Entropy of the hard-core lattice gas on a three-dimensional net with coordination 4 and 6

The infinite net has sites A, B and C in each cell (x,y,z). The bonds are A–A(0,0,1), A–B, A–B(−1,0,0), A–C, A–C(0,−1,0), B–B(0,0,1), B–C, B–C(0,−1,0) and their translates, where a bare letter means cell 0. Each site holds n = 0 or 1 particles. The Boltzmann weight has a factor (1 − nᵢnⱼ) for each bond. Z sums these weights on a box of N sites with free boundaries. Bound p = lim (ln Z)/N, the entropy per site.

Bounds are rounded outwards (lower ones down, upper ones up). Gaps and percentages come from the printed numbers.

Give the states 0, 1 independent probabilities (1, 0) on A and B; (1/2, 1/2) on C, which breaks no exclusion. No state has an entropy above p, so p ≥ 0.2310.

Order the sites by z, then y, then x, then letter, and write the weight as a product of one factor W per site, which depends on that site and on a few earlier ones, its shield. Summing over the last site turns its W into a number R(shield), and so on backwards, so each site multiplies Z by between min R and max R. Moving a positive factor from some sites in one W to their translates in another leaves p unchanged, and can make R more even. Each site is numbered 0, and its shield 1, 2, … is the first k of its list, but always includes those before the semicolon, with which it interacts.
A: B(−1,0,0), C(0,−1,0), A(0,0,−1); B(0,0,−1), C(1,−1,0), B(0,1,−1), A(0,1,−1), A(1,0,−1), C(−1,0,0), A(0,−1,0), B(0,−1,0), A(1,1,−1)
B: A, C(0,−1,0), B(0,0,−1); C(1,−1,0), A(1,0,−1), B(0,1,−1), B(1,0,−1), A(0,1,−1), A(1,1,−1), B(1,1,−1), B(0,−1,0), B(−1,0,0)
C: B, A; B(0,1,−1), A(0,1,−1), C(−1,0,0), A(1,1,−1), B(−1,1,−1), B(0,2,−1), A(0,2,−1), B(1,1,−1), A(−1,1,−1), A(1,2,−1)
States that break an exclusion within the shield cannot occur, and are left out.

With nothing moved, only the sites that interact with site 0 matter.
A: W = (1 − n₀n₁)(1 − n₀n₂)(1 − n₀n₃), so R(000) = 2, and otherwise R = 1.
B: With the exclusion already obeyed on 1–2, W = (1 − n₀n₁)(1 − n₀n₂)(1 − n₀n₃), so R(000) = 2, and otherwise R = 1.
C: With the exclusion already obeyed on 1–2, W = (1 − n₀n₁)(1 − n₀n₂), so R(00) = 2, R(01) = R(10) = 1.
Hence 1 × 1 × 1 ≤ e^(3p) ≤ 2 × 2 × 2, and 0.000 ≤ p ≤ 0.694.

At k = 2, move factors from 3 of A to 0 of A; 1 of B to 0 of A; 3 of B to 0 of B; 2 of B to 0 of C; 2 of C to 0 of A and 1 of C to 0 of B.
A: W = (1 − n₀n₁)(1 − n₀n₂)(1 − n₀n₃) · (3/4)^(n₀ − n₃) · (5/6)^n₀ · (5/9)^n₀, so R(000) = 1 + 25/72 = 97/72, R(010) = R(100) = R(110) = 1, and otherwise R = 4/3.
B: With the exclusion already obeyed on 1–2, W = (1 − n₀n₁)(1 − n₀n₂)(1 − n₀n₃) · (6/5)^(−n₀ + n₁ + n₂ + n₃) · (5/9)^n₀, so R(000) = 1 + 25/54 = 79/54, R(001) = R(010) = R(100) = 6/5, R(011) = R(101) = 36/25.
C: With the exclusion already obeyed on 1–2, W = (1 − n₀n₁)(1 − n₀n₂) · (5/6)^n₀ · (9/5)^(n₁ + n₂), so R(00) = 1 + 5/6 = 11/6, R(01) = R(10) = 9/5.
Hence 1 × 6/5 × 9/5 ≤ e^(3p) ≤ 97/72 × 79/54 × 11/6, and 0.256 ≤ p ≤ 0.429.

Next, arbitrary moved factors are optimized for each side separately, the lower one by a local search. The upper bound is then the Markov entropy decomposition, which replaces the entropy per site by that of a site given its shield. Gaps are relative to Δ ≈ 0.364, the midpoint of the best bounds.
k | shield states | p ≥ | p ≤ | gap/Δ | time
2 | 17 | 0.346 | 0.406 | 16% | 0.2 s
3 | 20 | 0.346 | 0.406 | 16% | 0.1 s
4 | 33 | 0.346 | 0.379 | 9.1% | 0.1 s
5 | 60 | 0.348 | 0.373 | 6.9% | 0.2 s
6 | 114 | 0.351 | 0.373 | 6.0% | 0.2 s
8 | 306 | 0.359 | 0.371 | 3.3% | 0.4 s
10 | 744 | 0.3608 | 0.3685 | 2.1% | 1 s
12 | 1,870 | 0.3612 | 0.3676 | 1.8% | 5 s

Adding B(0,0,−1) for A, C(1,−1,0) for B and A(0,1,−1) for C at k = 4 divides the gap by 1.8, while adding B(0,1,−1) for C at k = 3 doesn't change it to the digits shown. The Bethe approximation, 0.3723, lies 1.3% of Δ above the best upper bound. At k = 8, the upper bound is 0.694 with nothing moved, 0.406 with one-site factors, 0.374 with pairs and 0.371 with triples, as with all factors.

The local distribution that attains the k = 12 upper bound has, uncertified, ⟨nᵢ⟩ = 0.193, against 0.167 in the product state. With an added weight w^(nᵢ) for each site, w = 4/5 gives p ≤ 0.3260 and w = 5/4 gives p ≤ 0.4121. As p is convex in ln w, with slope ⟨nᵢ⟩, chords to p ≥ 0.3612 prove 0.157 ≤ ⟨nᵢ⟩ ≤ 0.229, averaged over sites.